Two-sided bounds on the ionization energies of H₂BPH₂

H₂BPH₂ has the twofold axis z pointing from B to P, and its two ends twisted by τ from the planar (yz) form. It has B–H = 1.20 Å, B–P = 1.79 Å, P–H′ = 1.40 Å, ∠HBP = 118°, ∠H′PB = 126° and τ = 0°. Ĥ is the Coulomb Hamiltonian of 8 electrons (16 more are frozen) in 9 orbitals: 2b₂² 3b₂² 7a₁² 2b₁² of Hartree–Fock (RHF) in cc-pVDZ, and the lowest 5 of the 6 virtual combinations closest to the STO-3G space. Its rounded integrals define a finite-basis problem, not the continuum one. Energies are in eV, with totals counted from E(RHF) = −367.713 Eh. The Fock levels are 2b₂ −15.51 (48% on H′), 3b₂ −13.35 (46% on H), 7a₁ −13.34 (36% on B), 2b₁ −9.00 (82% on P), 3b₁ 6.42 (82% on B), 8a₁ 9.26 (43% on H′), 4b₂ 11.57 (50% on P), 9a₁ 16.68 (43% on B) and 10a₁ 17.59 (49% on B). Percentages are uncertified weights of orbitals on sets of like atoms and, below, of vectors in excitations i → a of the RHF determinant (only the largest are listed).

ψ is the lowest of 1408 ¹A₁ states (in C₂v). Bound the vertical ionization energies I₁ ≤ I₂ ≤ …, counted within each symmetry, to ²B₁, ²A₁ and ²B₂ states of H₂BPH₂⁺ in the same orbitals, with trial spaces of up to n + 1 holes and n particles (1h, 2h1p, …) and sharp floors under higher levels. Bounds are rounded outwards. Widths are taken from the printed bounds; other table entries, intermediate steps and diagnostics use unrounded values.

As exceptions, the intervals for I + ε and comparisons between bounds come from the printed numbers. In the tables, the Ritz value θ₁ is an upper bound, and so is rounded up.

A converged Temple bound fixes ψ's energy at −0.9867. Counted from there, Ritz values θ_j are upper bounds on I_j. Let W be the Gram matrix of their residuals, with W₁₁ = σ₁². Let β_m be level m + 1, rounded down after an untimed diagonalization and proved by a Cholesky factorization, so that I_(m+1) ≥ β_m. If θ_m < β_m, the eigenvalues of the m×m matrix θ_j δ_jk − W_jk/√((β_m − θ_j)(β_m − θ_k)) are lower bounds on I₁ to I_m (Lehmann; Temple for m = 1).

²B₁ has 1496 states, beginning with 96% 2b₁ hole, 89% 2b₁² → 3b₁, 39% 7a₁² → 3b₁ and 57% 7a₁ 2b₁ → 8a₁, and β₁ = 17.86, β₂ = 22.37 and β₃ = 22.86. The bare 2b₁ hole has θ = 9.001 + 0.987, and 23% of its variance is from 2h1p terms; its largest part is 12% 2b₂ 2b₁ → 4b₂. At 3h2p, θ₁ = 8.942, θ₂ = 18.379, W₁₁ = 1.528, W₂₂ = 18.85 and |W₁₂| = 1.298. Temple gives I₁ ≥ 8.942 − 1.528/(17.86 − 8.942) ≈ 8.77. For m = 2 the diagonal is 8.942 − 1.528/13.428 = 8.83 and 18.379 − 18.85/3.991 = 13.66, and the coupling 1.298/√(13.428×3.991) = 0.177, so I₁ ≥ 8.82 and I₂ ≥ 13.66.
space | size | ms | θ₁ | σ₁ | I₁ ≥ (m = 1) | I₁ ≥ (m = 2) | I₁ ≥ (m = 3) | I₂ without β₁
1h | 1 | 3 | 9.99 | 5.94 | 5.50 | – | – | –
2h1p | 17 | 7 | 9.57 | 4.92 | 6.64 | 3.05 | – | [7.81, 19.56]
3h2p | 150 | 8 | 8.95 | 1.24 | 8.77 | 8.82 | −44.09 | [13.66, 18.38]
4h3p | 540 | 28 | 8.924 | 0.681 | 8.871 | 8.888 | 8.889 | [17.51, 17.90]
5h4p | 1061 | 150 | 8.9169 | 0.124 | 8.9150 | 8.9156 | 8.9157 | [17.813, 17.871]
6h5p | 1393 | 340 | 8.9167 | 0.0399 | 8.9164 | 8.9165 | 8.9165 | [17.8649, 17.8668]
At 5h4p, m = 3 is 1.6 times as tight as Temple. At 3h2p, m = 3 is 290 times looser than Temple.

²A₁ has 1552 states, beginning with 94% 7a₁ hole, 85% 7a₁ 2b₁ → 3b₁, 76% 2b₁² → 8a₁ and 80% 7a₁ 2b₁ → 3b₁, and β₁ = 19.14, β₂ = 19.79 and β₃ = 20.92. The bare 7a₁ hole has θ = 13.337 + 0.987, and 26% of its variance is from 2h1p terms; its largest part is 11% 2b₂ 7a₁ → 4b₂. At 2h1p, Temple gives I₁ ≥ 13.908 − 4.769²/(19.14 − 13.908) ≈ 9.56.
space | size | ms | θ₁ | σ₁ | I₁ ≥ (m = 1) | I₁ ≥ (m = 2) | I₁ ≥ (m = 3)
1h | 1 | 3 | 14.33 | 5.49 | 8.05 | – | –
2h1p | 25 | 7 | 13.91 | 4.77 | 9.56 | – | –
3h2p | 162 | 10 | 13.21 | 1.31 | 12.91 | −32.90 | −3.51
4h3p | 564 | 29 | 13.179 | 0.803 | 13.070 | 13.081 | 13.094
5h4p | 1093 | 190 | 13.1689 | 0.141 | 13.1654 | 13.1658 | 13.1662
6h5p | 1441 | 380 | 13.1687 | 0.0520 | 13.1681 | 13.1682 | 13.1682
At 5h4p, m = 3 is 1.3 times as tight as Temple. At 3h2p, m = 2 is 150 times looser than Temple.

²B₂ has 1528 states, beginning with 85% 3b₂ hole, 90% 2b₂ hole, 89% 3b₂ 2b₁ → 3b₁ and 77% 3b₂ 2b₁ → 3b₁, and β₁ = 15.10, β₂ = 17.12 and β₃ = 20.00. The bare 3b₂ hole has θ = 13.351 + 0.987, and 38% of its variance is from 2h1p terms; its largest part is 7.5% 3b₂ 7a₁ 2b₁ → 3b₁ 10a₁. At 3h2p, Temple gives I₁ ≥ 12.383 − 1.951²/(15.10 − 12.383) ≈ 10.98.
space | size | ms | θ₁ | σ₁ | I₁ ≥ (m = 1) | I₁ ≥ (m = 2) | I₁ ≥ (m = 3) | I₂ without β₁
1h | 2 | 5 | 14.34 | 6.73 | −45.10 | −43.86 | – | [−1.80, 16.50]
2h1p | 24 | 8 | 13.22 | 5.45 | −2.56 | 2.35 | 5.59 | [8.66, 15.64]
3h2p | 164 | 9 | 12.39 | 1.95 | 10.98 | 11.55 | 10.40 | [13.58, 15.17]
4h3p | 550 | 35 | 12.32 | 1.02 | 11.94 | 12.10 | 12.18 | [15.037, 15.109]
5h4p | 1084 | 160 | 12.3024 | 0.197 | 12.2885 | 12.2943 | 12.2973 | [15.0970, 15.1032]
6h5p | 1418 | 380 | 12.3020 | 0.0788 | 12.2997 | 12.3006 | 12.3011 | [15.1025, 15.1029]
At 5h4p, m = 3 is 2.7 times as tight as Temple.

The best bounds, including those from β, compare with Koopmans' theorem (ε is the Fock level, as rounded) as follows, for the distinct tabulated levels enclosed to within 2 eV:
state | largest part | I | width/I | Koopmans' −ε | I + ε
1 ²B₁ | 96% 2b₁ hole | [8.9165, 8.9167] | 0.0022% | 9.00 | [−0.0835, −0.0833]
1 ²B₂ | 85% 3b₂ hole | [12.3011, 12.3020] | 0.0073% | 13.35 | [−1.0489, −1.0480]
1 ²A₁ | 94% 7a₁ hole | [13.1682, 13.1687] | 0.0038% | 13.34 | [−0.1718, −0.1713]
2 ²B₂ | 90% 2b₂ hole | [15.1025, 15.1029] | 0.0026% | 15.51 | [−0.4075, −0.4071]
2 ²B₁ | 89% 2b₁² → 3b₁ | [17.8649, 17.8668] | 0.011% | – | –

So 1 ²B₂ lies at least 0.8662 eV below 1 ²A₁, against Koopmans' order.